Symmetry sectors of the Hubbard model on a square

The bonds ⟨ij⟩ are 1–2, 1–4, 2–3, 3–4. N electrons hop with amplitude −t, and a doubly occupied site costs U. Enclose the lowest eigenvalue E₀, and find its symmetry, for
  (a) N = 2; t = 2; U = 3
  (b) N = 2; t = 1; U = 8
  (c) N = 2; t = 3; U = 8

Bounds are rounded outwards (lower ones down, upper ones up).

(a) Label an empty site 0 and a full one 2, and order the creation operators by site, ↑ before ↓. A symmetry relabels them, and reordering gives a sign. Take Sᶻ = 0, which every multiplet has. Split the 16 states by their signs under the site swap (1 2)(3 4), the site swap (1 3)(2 4) and ↑ ↔ ↓. In a sector, the amplitudes of a few configurations fix the rest, and each row below gives Hψ at one of them. Sector (+ + +) is empty.

Sector (+ + −), on 2000, ↑↓00, ↑0↓0, ↑00↓: [[3, −4, 0, −4], [−4, 0, −4, 0], [0, −4, 0, −4], [−4, 0, −4, 0]]. Its characteristic polynomial is x⁴ − 3x³ − 64x² + 96x = x(x³ − 3x² − 64x + 96). At x = −7.41 − u, x³ − 3x² − 64x + 96 is −(u³ + 25.23u² + 145.1843u + 1.35…), which has no zero for u ≥ 0, and at x = −7.4 it has the other sign, 0.096. The factor x vanishes at 0. So the lowest root lies between −7.41 and −7.4.

Sector (+ − +), on ↑0↓0, ↑00↓: [[0, −4], [−4, 0]]. Each diagonal entry, less the sizes of the rest of its row, gives the start of a Gershgorin disc: −4, −4. So no level is below −4.

Sector (+ − −), on 2000, ↑↓00: [[3, −4], [−4, 0]]. Gershgorin's discs start at −1, −4. So no level is below −4.

Sector (− + +), on ↑↓00, ↑00↓: [[0, 0], [0, 0]]. Gershgorin's discs start at 0, 0. So no level is below 0.

Sector (− + −), on 2000, ↑0↓0: [[3, 0], [0, 0]]. Gershgorin's discs start at 3, 0. So no level is below 0.

Sector (− − +), on ↑↓00, ↑0↓0: [[0, −4], [−4, 0]]. Gershgorin's discs start at −4, −4. So no level is below −4.

Sector (− − −), on 2000, ↑00↓: [[3, −4], [−4, 0]]. Gershgorin's discs start at −1, −4. So no level is below −4.

So −7.41 ≤ E₀ ≤ −7.4, in sector (+ + −). Every level of the other sectors is at least 3.40 higher. Under ↑ ↔ ↓, total spin S has the sign (−1)^(N/2 − S), and only S = 0 and 1 occur. The spin is 0.

(b) Split the 16 states by their signs under the site swap (1 2)(3 4), the site swap (1 3)(2 4) and ↑ ↔ ↓. Sector (+ + +) is empty.

Sector (+ + −), on 2000, ↑↓00, ↑0↓0, ↑00↓: [[8, −2, 0, −2], [−2, 0, −2, 0], [0, −2, 0, −2], [−2, 0, −2, 0]]. Its polynomial is x⁴ − 8x³ − 16x² + 64x = x(x³ − 8x² − 16x + 64). At x = −3.21 − u, x³ − 8x² − 16x + 64 is −(u³ + 17.63u² + 66.2723u + 0.148…), and at x = −3.2 it is 0.512. The factor x vanishes at 0. So the lowest root lies between −3.21 and −3.2.

Sector (+ − +), on ↑0↓0, ↑00↓: [[0, −2], [−2, 0]]. Gershgorin's discs start at −2, −2. So no level is below −2.

Sector (+ − −), on 2000, ↑↓00: [[8, −2], [−2, 0]]. Gershgorin's discs start at 6, −2. So no level is below −2.

Sector (− + +), on ↑↓00, ↑00↓: [[0, 0], [0, 0]]. Gershgorin's discs start at 0, 0. So no level is below 0.

Sector (− + −), on 2000, ↑0↓0: [[8, 0], [0, 0]]. Gershgorin's discs start at 8, 0. So no level is below 0.

Sector (− − +), on ↑↓00, ↑0↓0: [[0, −2], [−2, 0]]. Gershgorin's discs start at −2, −2. So no level is below −2.

Sector (− − −), on 2000, ↑00↓: [[8, −2], [−2, 0]]. Gershgorin's discs start at 6, −2. So no level is below −2.

So −3.21 ≤ E₀ ≤ −3.2, in sector (+ + −). Every level of the other sectors is at least 1.20 higher. The spin is 0.

(c) Split the 16 states by their signs under the site swap (1 2)(3 4), the site swap (1 3)(2 4) and ↑ ↔ ↓. Sector (+ + +) is empty.

Sector (+ + −), on 2000, ↑↓00, ↑0↓0, ↑00↓: [[8, −6, 0, −6], [−6, 0, −6, 0], [0, −6, 0, −6], [−6, 0, −6, 0]]. Its polynomial is x⁴ − 8x³ − 144x² + 576x = x(x³ − 8x² − 144x + 576). At x = −10.64 − u, x³ − 8x² − 144x + 576 is −(u³ + 39.92u² + 365.8688u + 2.06…), and at x = −10.63 it is about 1.59. The factor x vanishes at 0. So the lowest root lies between −10.64 and −10.63.

Sector (+ − +), on ↑0↓0, ↑00↓: [[0, −6], [−6, 0]]. Gershgorin's discs start at −6, −6. So no level is below −6.

Sector (+ − −), on 2000, ↑↓00: [[8, −6], [−6, 0]]. Gershgorin's discs start at 2, −6. So no level is below −6.

Sector (− + +), on ↑↓00, ↑00↓: [[0, 0], [0, 0]]. Gershgorin's discs start at 0, 0. So no level is below 0.

Sector (− + −), on 2000, ↑0↓0: [[8, 0], [0, 0]]. Gershgorin's discs start at 8, 0. So no level is below 0.

Sector (− − +), on ↑↓00, ↑0↓0: [[0, −6], [−6, 0]]. Gershgorin's discs start at −6, −6. So no level is below −6.

Sector (− − −), on 2000, ↑00↓: [[8, −6], [−6, 0]]. Gershgorin's discs start at 2, −6. So no level is below −6.

So −10.64 ≤ E₀ ≤ −10.63, in sector (+ + −). Every level of the other sectors is at least 4.63 higher. The spin is 0.